Classical Heisenberg spins on the close-packed bilayer, with J₁, J₁′, J₃ and J₃′

The infinite close-packed bilayer consists of the integer points (x, y, z) with z = 0 or 1 and x − y ≡ z mod 3, with metric R² = x² + xy + y² + 2z². Each site has a classical unit vector S in three dimensions, and H = Σ J Sᵢ·Sⱼ, counting each pair once, with couplings labelled by symmetry class.

class | R² | example | pairs per site
1 | 3 | (0,0,0) to (1,1,0), Δz = 0 | 3
1′ | 3 | (0,0,0) to (1,0,1), Δz = ±1 | 3/2
3 | 9 | (0,0,0) to (3,0,0), Δz = 0 | 3
3′ | 9 | (0,0,0) to (2,1,1), Δz = ±1 | 3

Bound the ground-state energy per site, E₀, for (J₁, J₁′, J₃, J₃′) = (12, 11, −2, −5), (8, 5, −4, 3), (2, −1, 1, −1) and (6, 1, 2, 4).

Decimal bounds are rounded outwards (lower ones down, upper ones up). The field that saturates the spins is rounded up, and gaps come from the printed bounds.

The Luttinger–Tisza method relaxes |S| = 1 on every site to ⟨|S|²⟩ = 1 on average. The energy is then a quadratic form in Fourier modes, so E₀ ≥ min λ(k), where λ is the lowest eigenvalue of Λ = ½ Σ J e^(ik·r), summed over the separations r from one sublattice to another. Here k·r = ux + vy, and the sublattices are those of (0,0,0) and (1,0,1). The nonzero upper entries are
Λ₁₁ = Λ₂₂ = J₁(cos(2u−v) + cos(u+v) + cos(u−2v)) + J₃(cos 3u + cos(3u−3v) + cos 3v)
Λ₁₂ = (1/2)J₁′(e^(iu) + e^(−iv) + e^(i(−u+v))) + (1/2)J₃′(e^(i(3u−v)) + e^(i(2u+v)) + e^(i(u−3v)) + e^(i(−u−2v)) + e^(i(−2u+3v)) + e^(i(−3u+2v)))

Symmetric points of the zone, with some exact eigenvalues, are:
k₁ = (0°, 0°): (6J₁ − 3J₁′ + 6J₃ − 6J₃′)/2, (6J₁ + 3J₁′ + 6J₃ + 6J₃′)/2
k₂ = (120°, 0°): (6J₃ − 3J₁)/2 (×2)
k₃ = (120°, 60°): (−2J₁ − J₁′ − 2J₃ − 2J₃′)/2, (J₁′ + 2J₃′ − 2J₁ − 2J₃)/2

For (12, 11, −2, −5), in terms of each class's mean C = ⟨Sᵢ·Sⱼ⟩, the energy per site is E = 36C₁ + (33/2)C₁′ − 6C₃ − 15C₃′ ≥ −147/2. A squared sum of the spins a, b, c, … of a cluster is never negative, and averaging it over the cluster's symmetry images constrains these means. Brackets give the classes of its pairs. Elaborate squares can do better than simple ones, but are listed only where they match the best bound from λ.
On the tetrahedron a (0,0,0), b (1,1,0), c (−1,2,0), d (0,−1,1) [ab, ac, bc in class 1; ad in 1′; bd, cd in 3′], ⟨|a + b + c − d|²⟩ = 4 + 6C₁ − 2C₁′ − 4C₃′, so L₁ = 2 + 3C₁ − C₁′ − 2C₃′ ≥ 0.
On the regular tetrahedron a (2,−1,0), b (0,0,0), c (1,1,0), d (1,0,1) [ab, ac, bc in 1; ad, bd, cd in 1′], ⟨|a + b + c + d|²⟩ = 4 + 6C₁ + 6C₁′, so L₂ = 2 + 3C₁ + 3C₁′ ≥ 0.
On (0,0,0), (1,1,0), (−1,2,0) [all pairs in class 1], ⟨|a + b + c|²⟩ = 3 + 6C₁, so L₃ = 1 + 2C₁ ≥ 0.
On the tetrahedron a (0,0,0), b (0,3,0), c (1,0,1), d (−1,1,1) [cd in 1; ac, ad in 1′; ab in 3; bc, bd in 3′], ⟨|a − b + c + d|²⟩ = 4 + 2C₁ + 4C₁′ − 2C₃ − 4C₃′, so L₄ = 2 + C₁ + 2C₁′ − C₃ − 2C₃′ ≥ 0. So E + 115/4 = (3/2)L₁ + 2L₂ + (39/4)L₃ + 6L₄ ≥ 0.
In floating point, λ = 57/2, −24, −21/2 at the symmetric points. The least found is −26.2001, at k = (103.3°, 0°). A grid of N steps along each reciprocal period misses at most B(2π/N)²/8, where B sums bounds on Λ's second derivatives in those phases. With B = 126, the grids N = 8, 64, 8192 (refined only where needed, in interval arithmetic) have the least λ = −49/2, −26.1620, −26.20007, and so prove E₀ ≥ −34.3, −26.32, −26.2001, in 0.4 s.
Coplanar spins at azimuth k·r + φ on the site at r (one φ for each sublattice), with k = (103.3°, 0°), φ = (0°, 180°), all at polar angle 90° (as whenever none is given), have C = (−0.451418, −0.179967, 0.760966, 0.160918) and E ≤ −26.2000. So −26.2001 ≤ E₀ ≤ −26.2000. Relative to the size of the upper bound, the gaps were 181% (bonds), 9.7% (squares) and 0.00038% (Luttinger–Tisza, all from the grid and rounding). The lower bound used only ⟨|S|²⟩ = 1, so it holds for every mode. The uniform mode has eigenvalue 63/2, so at magnetization M, E ≥ −26.2001 + 57.7001M², and a field h ≥ 115.41, which adds −hM, saturates the spins.

For (8, 5, −4, 3), E = 24C₁ + (15/2)C₁′ − 12C₃ + 9C₃′ ≥ −105/2.
On the sites of L₁, ⟨|a + b + c + d|²⟩ = 4 + 6C₁ + 2C₁′ + 4C₃′, so L₅ = 2 + 3C₁ + C₁′ + 2C₃′ ≥ 0. So E + 107/4 = L₂ + (15/4)L₃ + (9/2)L₅ + 12(1 − C₃) ≥ 0.
Here λ = −9/2, −24, −19/2 at the symmetric points. The least found is −24.0191, at k = (120°, 1.3°). With B = 334/3, the grids N = 8, 64, 8192 have the least λ = −22.0061, −23.9961, −24.01909, and so prove E₀ ≥ −30.6, −24.14, −24.0191.
Coplanar spins with k = (120°, 1.3°), φ = (0°, −120°) have C = (−0.499746, −0.013013, 0.998456, 0.005988) and E ≤ −24.0190. So −24.0191 ≤ E₀ ≤ −24.0190. The gaps were 119% (bonds), 11% (squares) and 0.00042% (Luttinger–Tisza, all from the grid and rounding).

For (2, −1, 1, −1), E = 6C₁ − (3/2)C₁′ + 3C₃ − 3C₃′ ≥ −27/2.
On the centred triangle a (0,0,0), b (3,0,0), c (1,1,0), d (0,3,0) [ac, bc, cd in 1; ab, ad, bd in 3], ⟨|a + b + c + d|²⟩ = 4 + 6C₁ + 6C₃, so L₆ = 2 + 3C₁ + 3C₃ ≥ 0.
On a (2,−1,0), b (0,0,0), c (3,0,0), d (0,2,1), e (1,3,1) [ab, ac, de in 1; bd in a further class 2, with R² = 6; bc in 3; ad, cd, ce in 3′; ae, be in a further class 5, with R² = 15], ⟨|b + 2d + e − a − c|²⟩ = 8 + 4C₁ − 2C₃ − 10C₃′ + 4C₂, so 4 + 2C₁ − C₃ − 5C₃′ + 2C₂ ≥ 0. On a (0,0,0), b (0,3,0), c (1,0,1), d (−1,1,1), e (0,2,1) [cd, ce, de in 1; ac, ad, be in 1′; ae in 2; ab in 3; bc, bd in 3′], ⟨|2c + 2d + e − a − 2b|²⟩ = 14 + 16C₁ − 12C₁′ + 4C₃ − 16C₃′ − 2C₂, so 7 + 8C₁ − 6C₁′ + 2C₃ − 8C₃′ − C₂ ≥ 0. Adding these two with weights 1 and 2 cancels C₂ and leaves 18 + 18C₁ − 12C₁′ + 3C₃ − 21C₃′ ≥ 0, or L₇ = 6 + 6C₁ − 4C₁′ + C₃ − 7C₃′ ≥ 0.
On the rectangle a (0,0,0), b (2,2,0), c (−1,1,1), d (1,3,1) [ac, bd in 1′; ab, cd in a further class 4, with R² = 12; ad, bc in 5], ⟨|b + c − a − d|²⟩ = 4 − 4C₁′ − 4C₄ + 4C₅, so 1 − C₁′ − C₄ + C₅ ≥ 0. On a (0,0,0), b (1,1,0), c (−1,2,0), d (0,−1,1), e (2,1,1) [ab, ac, bc in 1; ad, be in 1′; ae, bd, cd, ce in 3′; de in 4], ⟨|2a + 2b + 2c − d − e|²⟩ = 14 + 24C₁ − 8C₁′ − 16C₃′ + 2C₄, so 7 + 12C₁ − 4C₁′ − 8C₃′ + C₄ ≥ 0. On a (0,0,0), b (1,1,0), c (−1,2,0), d (0,−1,1), e (−2,0,1) [ab, ac, bc, de in 1; ad in 1′; ae in 2; bd, cd, ce in 3′; be in 5], ⟨|a + 2b + 2c − 2d − e|²⟩ = 14 + 20C₁ − 4C₁′ − 20C₃′ − 2C₂ − 4C₅, so 7 + 10C₁ − 2C₁′ − 10C₃′ − C₂ − 2C₅ ≥ 0. On a (0,0,0), b (−1,2,0), c (2,2,0), d (0,3,0), e (1,0,1), f (2,1,1) [ab, bd, cd, ef in 1; ae, cf in 1′; be, df in 2; ad, bc in 3; af, bf, ce, de in 3′; ac in 4], ⟨|c + d + f − a − b − e|²⟩ = 6 + 4C₁′ − 4C₃ − 8C₃′ + 4C₂ − 2C₄, so 3 + 2C₁′ − 2C₃ − 4C₃′ + 2C₂ − C₄ ≥ 0. Adding these four with weights 4, 5, 2 and 1 cancels C₂, C₄ and C₅ and leaves 56 + 80C₁ − 26C₁′ − 2C₃ − 64C₃′ ≥ 0, or L₈ = 28 + 40C₁ − 13C₁′ − C₃ − 32C₃′ ≥ 0. So E + 9/2 = (9/80)L₁ + (15/16)L₆ + (9/40)L₇ + (3/80)L₈ ≥ 0.
Here λ = 9/2, 0, −9/2 at the symmetric points. The least found is −9/2, at k₃.
Collinear spins with k = (120°, 60°), φ = (0°, 60°) have C = (−1/3, 1/3, −1/3, 1/3) and E = −9/2. So E₀ = −9/2. The gaps were 200% (bonds) and 0 (squares).

For (6, 1, 2, 4), E = 18C₁ + (3/2)C₁′ + 6C₃ + 12C₃′ ≥ −75/2.
On the rhombus a (2,−1,0), b (0,0,0), c (3,0,0), d (1,1,0) [ab, ac, ad, bd, cd in 1; bc in 3], ⟨|a + b + c + d|²⟩ = 4 + 10C₁ + 2C₃, so L₉ = 2 + 5C₁ + C₃ ≥ 0.
On (0,0,0), (−1,2,0), (2,1,1) [ab in 1; ac, bc in 3′], L₁₀ = ⟨|a + b + c|²⟩ = 3 + 2C₁ + 4C₃′ ≥ 0. So E + 59/4 = (3/2)L₅ + (7/4)L₆ + (3/4)L₉ + (9/4)L₁₀ ≥ 0.
Here λ = 21/2, −3, −25/2 at the symmetric points. The least found is −12.9503, at k = (51.2°, −51.2°). With B = 86, the grids N = 8, 64, 8192 have the least λ = −25/2, −12.9447, −12.95026, and so prove E₀ ≥ −19.2, −13.049, −12.9503.
Coplanar spins with k = (51.2°, −51.2°), φ = (0°, 74.3°) have C = (−0.26381, −0.09309, −0.39561, −0.47403) and E ≤ −12.9502. So −12.9503 ≤ E₀ ≤ −12.9502. The gaps were 190% (bonds), 14% (squares) and 0.00077% (Luttinger–Tisza, all from the grid and rounding).